Delsarte–Yudin bounds for 101 particles on the sphere S³ with the image-screened repulsion 1/r − 1/√(r² + 0.36)

N = 101 classical particles lie on the unit sphere in ℝ⁴, and r is the chord between two. The energy E sums 1/r − 1/√(r² + 0.36) over all 5050 pairs, and E₀ is its minimum.

Bounds are rounded outwards (lower ones down, upper ones up). Gaps come from the printed bounds, and shares of the gap are rounded so that they add up.

Write 1/r − 1/√(r² + 0.36) as f(t), with t = x·y = 1 − r²/2. The zonal polynomials of S³ are P₁ = t, P₂ = (4t² − 1)/3, P₃ = 2t³ − t, P₄ = (16t⁴ − 12t² + 1)/5, P₅ = (16t⁵ − 16t³ + 3t)/3, P₆ = (64t⁶ − 80t⁴ + 24t² − 1)/7, … By the addition theorem, each structure factor S_k = 1 + (2/101) Σ_pairs P_k(t) is a sum of squares. For h = Σ c_k P_k,
E = 5100.5 c₀ − 50.5 h(1) + Σ_pairs (f − h) + 50.5 Σ_(k≥1) c_k S_k,
so E₀ ≥ 5100.5 c₀ − 50.5 h(1) if h ≤ f and c₁, c₂, … ≥ 0.

Where should h touch f? The uniform moments are ⟨t^j⟩ = 0, 1/4, 0, 1/8, 0, 5/64, 0, 7/128, 0, … If S₁ to S_m vanished, a particle's 100 partners would have Σ t^j = 101⟨t^j⟩ − 1 = −1, 97/4, −1, 93/8, −1, 441/64, −1, 579/128, −1, … up to j = m. Rule m, the Gauss or Radau quadrature for these sums, puts w partners at each root t of a polynomial. As f's derivatives are nonnegative, its Hermite interpolant there is an h ≤ f. Each has c_k ≥ 0, and proves E₀ ≥ 50.5 Σ w f. The last column is the rule's own 1 + Σ w P_(m+1)(t), which no real configuration can make negative. The table skips some m, and its entries are calculated from the unrounded t and w.
m | polynomial | t (w) | f(t) | lower bound | S_(m+1)
1 | 100t + 1 | −0.010 (100) | 0.05539 | 279 | −32
2 | (t + 1)(132t − 31) | −1 (19.83), 0.235 (80.17) | 0.02109, 0.08104 | 349 | −36
3 | 128t² + 4t − 31 | −0.508 (49.43), 0.477 (50.57) | 0.03157, 0.1343 | 421.8 | −18
4 | (t + 1)(186t² − 54t − 31) | −1 (7.01), −0.288 (55.14), 0.578 (37.85) | 0.02109, 0.03944, 0.1774 | 456.3 | −20
5 | 174t³ + 12t² − 83t − 2 | −0.714 (24.38), −0.024 (49.32), 0.669 (26.3) | 0.02630, 0.05434, 0.2402 | 486.6 | −12
7 | 1136t⁴ + 160t³ − 792t² − 60t + 61 | −0.817 (13.15), −0.336 (34.79), 0.260 (35.97), 0.753 (16.09) | 0.02420, 0.03745, 0.08473, 0.3402 | 512.14 | −7.3
8 | (t + 1)(4880t⁴ − 992t³ − 2928t² + 372t + 183) | −1 (1.69), −0.700 (19.09), −0.206 (34.41), 0.338 (31), 0.771 (13.82) | 0.02109, 0.02661, 0.04328, 0.09841, 0.3726 | 516.66 | −6.2
9 | 736t⁵ + 240t⁴ − 640t³ − 144t² + 102t + 9 | −0.879 (7.3), −0.545 (22.4), −0.082 (31.43), 0.397 (26.5), 0.783 (12.38) | 0.02307, 0.03050, 0.05033, 0.1115, 0.3950 | 518.90 | −2.0
10 | (t + 1)(5952t⁵ + 880t⁴ − 4960t³ − 528t² + 744t + 33) | −1 (0.75), −0.818 (9.72), −0.482 (22.51), −0.044 (29.73), 0.411 (25.2), 0.785 (12.09) | 0.02109, 0.02418, 0.03235, 0.05294, 0.1150, 0.3995 | 519.24 | 3.5
At m = 11, the rule has a root outside (−1, 1). Rule 10 has S₁₂ = 9.4, S₁₃ = −3.7, S₁₄ = −2.7, S₁₅ = 1.4, S₁₆ = 1.1.

For an explicit h of degree 5, round the nodes to −0.7, −0.7, 0, 0, 0.7, 0.7 (doubled where h is tangent). Calculated unrounded and shown to 5 decimals, f's divided differences are
order 0: 0.02662, 0.02662, 0.05616, 0.05616, 0.27037, 0.27037
order 1: 0.02235, 0.04221, 0.07773, 0.30602, 1.08851
order 2: 0.02837, 0.05074, 0.32612, 1.11785
order 3: 0.03196, 0.1967, 1.13104
order 4: 0.11767, 0.66738
order 5: 0.39265
h = 0.02662 + 0.02235(t + 0.7) + 0.02837(t + 0.7)² + 0.03196(t + 0.7)²t + 0.11767(t + 0.7)²t² + 0.39265(t + 0.7)²t²(t − 0.7)
= 0.05616 + 0.07773t − 0.0039t² + 0.0043t³ + 0.39253t⁴ + 0.39265t⁵
= 0.10425 + 0.20258 P₁ + 0.21787 P₂ + 0.19848 P₃ + 0.12266 P₄ + 0.07362 P₅.
Here f − h = (t + 0.7)²t²(t − 0.7)² f⁽⁶⁾(ξ)/720 ≥ 0, h(1) = 0.9195 and E₀ ≥ 485.

Rule 10 violates S₁₃ ≥ 0. Linear programs go further, with h ≤ f proved in interval arithmetic.
degree | k > 10 held at S_k ≈ 0 | nearest shells t (w) with w ≥ 0.01, uncertified | lower bound | next S_k ≤ −0.002 (k ≤ 30) | seconds
13 | 13 | −0.034 (29), 0.413 (24.94), 0.785 (12.06) | 519.27 | S₁₄ = −5.7 | 0.08
14 | 13, 14 | 0.013 (23.95), 0.421 (23.98), 0.786 (11.95) | 519.36 | S₁₅ = −4.4 | 0.09
15 | 13, 14, 15 | 0.141 (13.68), 0.436 (21.51), 0.787 (11.8) | 519.470 | S₁₆ = −1.9 | 0.1
16 | 13, 14, 15, 16 | 0.203 (12.5), 0.447 (19.64), 0.787 (11.73) | 519.514 | S₁₇ = −1.9 | 0.1
30 | 13, 14, 15, 16, 17, 21, 22, 26, 27 | 0.287 (12.75), 0.467 (15.7), 0.788 (11.6) | 519.598 | – | 0.2

The best of 1000 numerical descents has, numerically, 13 kinds of site, with t from −0.969 to 0.829. Its verified energy gives 519.598 ≤ E₀ ≤ 520.428. Random positions average 679.3, so the correlation energy (the amount that the upper bound saves) is 158.9. Relative to the correlation energy, the gap is 152% at degree 1, 108% at 2, 62% at 3, 40% at 4, 21% at 5, 5.2% at 7, 2.4% at 8, 0.96% at 9, 0.75% at 10, 0.73% at 13, 0.67% at 14, 0.60% at 15, 0.58% at 16 and 0.52% at 30.

Of the remaining gap of 0.830, Σ (f − h) supplies 56.0% (all shares are uncertified, and from unrounded values). Here the trial's pairs are assigned to the relaxed optimum's nearest shell in t, for the first 7 of 10:
r | partners, relaxed | partners, trial | share of gap
0.651 | 11.6 | 11.88 | 49.3%
1.032 | 15.7 | 16.4 | 3.0%
1.194 | 12.7 | 11.6 | 0.1%
1.388 | 5.32 | 7.01 | under 0.1%
1.469 | 18.6 | 17.37 | under 0.1%
1.598 | 8.79 | 7.72 | under 0.1%
1.702 | 4.74 | 6.77 | under 0.1%
The S_k supply 44.0%, with 16.8% from those that the next table leaves out. Forbidding P_k at degree 30 adds the last column to the relative gap. A 0 means zero within the solvers' tolerance.
k | c_k | relaxed S_k | trial S_k | share of gap | loss
1 | 0.236 | 0 | 1.7×10⁻⁶ | under 0.1% | 230%
2 | 0.287 | 0 | 0.00038 | 0.6% | 135%
8 | 0.0338 | 0 | 0.011 | 2.3% | 4.1%
9 | 0.0127 | 0 | 0.18 | 13.9% | 1.3%
10 | 0 | 0.18 | 0.69 | 0% | 0
11 | 0 | 5.7 | 4.8 | 0% | 0
12 | 0 | 3.0 | 2.5 | 0% | 0
13 | 0.00431 | 0 | 0.25 | 6.6% | 0.13%
14 | 0.00379 | 0 | 0.16 | 3.8% | 0.17%

No slack term can exceed the gap, so a ground state has every r ≥ 0.28 (by interval bounds on the last f − h; the trial's least is 0.586) and S₁ ≤ 0.830/(50.5c₁) ≤ 0.070, or |Σx| ≤ 2.7.